Anticommuting sets for the transverse-field Ising model on an infinite decorated chain of three sites per cell

Each site has a spin ½ with Pauli matrices X, Y, Z, and a string is a product of these. H is the sum of h over all shifts of the site numbers by multiples of 3. Enclose the ground-state energy per cell, e₀, for
  (a) h = −Z₁Z₂ − Z₁Z₃ − Z₂Z₃ − Z₂Z₆ − Z₃Z₅ − Z₃Z₆ − 4X₁ − 4X₂ − 4X₃
  (b) h = 2Z₁Z₂ + Z₁Z₃ + 2Z₂Z₃ + 2Z₂Z₆ + 2Z₃Z₅ − 2Z₃Z₆ − 4X₁ − X₂ − 4X₃
  (c) h = −2Z₁Z₂ − 2Z₁Z₃ − Z₂Z₃ − 2Z₂Z₆ − Z₃Z₅ − 2Z₃Z₆ − 2X₁ − 2X₂ − X₃

Bounds are rounded outwards (lower ones down, upper ones up). Percentages come from the rounded numbers as printed.

(a) Giving each term its own lowest eigenvalue, e₀ ≥ −18. After averaging the state over shifts, a string and its shifts have the same mean. These terms anticommute:
  Z₁Z₂ with X₁, X₂
  Z₁Z₃ with X₁, X₃
  Z₂Z₃ with X₂, X₃
  Z₂Z₆ with X₂, X₆
  Z₃Z₅ with X₃, X₅
  Z₃Z₆ with X₃, X₆
A sum Σ aP of mutually anticommuting strings squares to Σ a², so it is at least −√(Σ a²). Splitting the terms into such groups,
  −4X₁ − Z₁Z₂ ≥ −√(16 + 1) = −√17
  −4X₂ − Z₂Z₃ ≥ −√(16 + 1) = −√17
  −4X₃ − Z₁Z₃ ≥ −√(16 + 1) = −√17
  −Z₃Z₅ − Z₂Z₆ − Z₃Z₆ ≥ −3 (term by term)
and e₀ ≥ −3 − 3√17 ≥ −15.3694.

Putting a = ⟨P⟩ gives Σ⟨P⟩² ≤ 1 on any such set. These inequalities can be added with weights, even where the sets overlap. The weighted sets
  1 × {Z₁Z₂, X₁}
  1 × {Z₁Z₃, X₁}
  1 × {Z₂Z₃, X₂}
  1 × {Z₃Z₅, X₃}
  1 × {Z₂Z₆, X₂}
  1 × {Z₃Z₆, X₃}
add up to ⟨Z₁Z₂⟩² + ⟨Z₁Z₃⟩² + ⟨Z₂Z₃⟩² + ⟨Z₂Z₆⟩² + ⟨Z₃Z₅⟩² + ⟨Z₃Z₆⟩² + 2⟨X₁⟩² + 2⟨X₂⟩² + 2⟨X₃⟩² ≤ 6. By Cauchy–Schwarz, with each squared coupling divided by its coefficient in that sum,
  ⟨h⟩² ≤ 6·(1 + 1 + 1 + 1 + 1 + 1 + 16/2 + 16/2 + 16/2) = 180,
so e₀ ≥ −6√5 ≥ −13.4165.

For an upper bound, take the state (unnormalized, with Z = 1 on ↑), repeated every three sites:
  2|↑↑↑⟩ + 3|↑↑↓⟩ + 2|↑↓↑⟩ + 4|↑↓↓⟩ + 2|↓↑↑⟩ + 3|↓↑↓⟩ + 3|↓↓↑⟩ + 5|↓↓↓⟩ on sites 1, 2 and 6, with ⟨X₁⟩ = 39/40, ⟨Z₁⟩ = −7/40, ⟨X₂⟩ = 37/40, ⟨Z₂⟩ = −7/20, ⟨X₆⟩ = 7/8, ⟨Z₆⟩ = −19/40, ⟨Z₁Z₂⟩ = 7/40, ⟨Z₂Z₆⟩ = 9/40
A term's mean is the product of its parts' means in the blocks. This gives ⟨h⟩ = −7/40 − (−7/40)·(−19/40) − (−7/20)·(−19/40) − 9/40 − (−19/40)·(−7/20) − (−19/40)·(−19/40) − 4·(39/40) − 4·(37/40) − 4·(7/8) = −9713/800 ≤ −12.1412.

Hence −13.4165 ≤ e₀ ≤ −12.1412, a gap of 11% of the trial energy's depth below the spectrum's mean (at 0). A ring of 12 sites gives −12.516 (uncertified).

(b) Term by term, e₀ ≥ −20. Grouping the terms,
  −4X₁ + 2Z₁Z₂ ≥ −√(16 + 4) = −2√5
  −X₂ + 2Z₂Z₃ ≥ −√(1 + 4) = −√5
  −4X₃ + 2Z₃Z₅ ≥ −√(16 + 4) = −2√5
  Z₁Z₃ + 2Z₂Z₆ − 2Z₃Z₆ ≥ −5 (term by term)
and e₀ ≥ −5 − 5√5 ≥ −16.1804.

The weighted sets
  4 × {Z₁Z₂, X₁}
  2 × {Z₁Z₃, X₁}
  3 × {Z₂Z₃, X₃}
  3 × {Z₃Z₅, X₃}
  2 × {Z₂Z₆, X₂}
  1 × {Z₂Z₆, X₆}
  3 × {Z₃Z₆, X₃}
add up to 4⟨Z₁Z₂⟩² + 2⟨Z₁Z₃⟩² + 3⟨Z₂Z₃⟩² + 3⟨Z₂Z₆⟩² + 3⟨Z₃Z₅⟩² + 3⟨Z₃Z₆⟩² + 6⟨X₁⟩² + 2⟨X₂⟩² + 10⟨X₃⟩² ≤ 18. By Cauchy–Schwarz,
  ⟨h⟩² ≤ 18·(4/4 + 1/2 + 4/3 + 4/3 + 4/3 + 4/3 + 16/6 + 1/2 + 16/10) = 1044/5,
so e₀ ≥ −14.4500.

For an upper bound, take these blocks side by side, repeated every three sites:
  4|↑⟩ + 3|↓⟩ on site 1, with ⟨X₁⟩ = 24/25, ⟨Z₁⟩ = 7/25
  5|↑↓⟩ + |↓↓⟩ on sites 3 and 5, with ⟨X₃⟩ = 5/13, ⟨Z₃⟩ = 12/13, ⟨X₅⟩ = 0, ⟨Z₅⟩ = −1, ⟨Z₃Z₅⟩ = −12/13
This gives ⟨h⟩ = 2·(7/25)·(−1) + (7/25)·(12/13) + 2·(−1)·(12/13) + 2·(−1)·(12/13) + 2·(−12/13) − 2·(12/13)·(12/13) − 4·(24/25) − 4·(5/13) ≤ −12.9226.

Hence −14.4500 ≤ e₀ ≤ −12.9226, a gap of 12% of the trial energy's depth below the spectrum's mean (at 0). A ring of 12 sites gives −13.023.

(c) Term by term, e₀ ≥ −15. Grouping the terms,
  −2X₁ − 2Z₁Z₂ ≥ −√(4 + 4) = −2√2
  −2X₂ − 2Z₂Z₆ ≥ −√(4 + 4) = −2√2
  −X₃ − 2Z₁Z₃ ≥ −√(1 + 4) = −√5
  −Z₂Z₃ − Z₃Z₅ − 2Z₃Z₆ ≥ −4 (term by term)
and e₀ ≥ −4 − 4√2 − √5 ≥ −11.8930.

The weighted sets
  2 × {Z₁Z₂, X₁}
  2 × {Z₁Z₃, X₁}
  1 × {Z₂Z₃, X₂}
  1 × {Z₃Z₅, X₅}
  2 × {Z₂Z₆, X₂}
  2 × {Z₃Z₆, X₃}
add up to 2⟨Z₁Z₂⟩² + 2⟨Z₁Z₃⟩² + ⟨Z₂Z₃⟩² + 2⟨Z₂Z₆⟩² + ⟨Z₃Z₅⟩² + 2⟨Z₃Z₆⟩² + 4⟨X₁⟩² + 4⟨X₂⟩² + 2⟨X₃⟩² ≤ 10. By Cauchy–Schwarz,
  ⟨h⟩² ≤ 10·(4/2 + 4/2 + 1 + 4/2 + 1 + 4/2 + 4/4 + 4/4 + 1/2) = 125,
so e₀ ≥ −5√5 ≥ −11.1804.

For an upper bound, take these blocks side by side, repeated every three sites:
  |↑↓⟩ + 4|↓↓⟩ on sites 1 and 3, with ⟨X₁⟩ = 8/17, ⟨Z₁⟩ = −15/17, ⟨X₃⟩ = 0, ⟨Z₃⟩ = −1, ⟨Z₁Z₃⟩ = 15/17
  |↑⟩ + 6|↓⟩ on site 2, with ⟨X₂⟩ = 12/37, ⟨Z₂⟩ = −35/37
This gives ⟨h⟩ = −2·(−15/17)·(−35/37) − 2·(15/17) − (−35/37)·(−1) − 2·(−35/37)·(−1) − (−1)·(−35/37) − 2·(−1)·(−1) − 2·(8/17) − 2·(12/37) = −6798/629 ≤ −10.8076.

Hence −11.1804 ≤ e₀ ≤ −10.8076, a gap of 3.4% of the trial energy's depth below the spectrum's mean (at 0). A ring of 12 sites gives −10.868.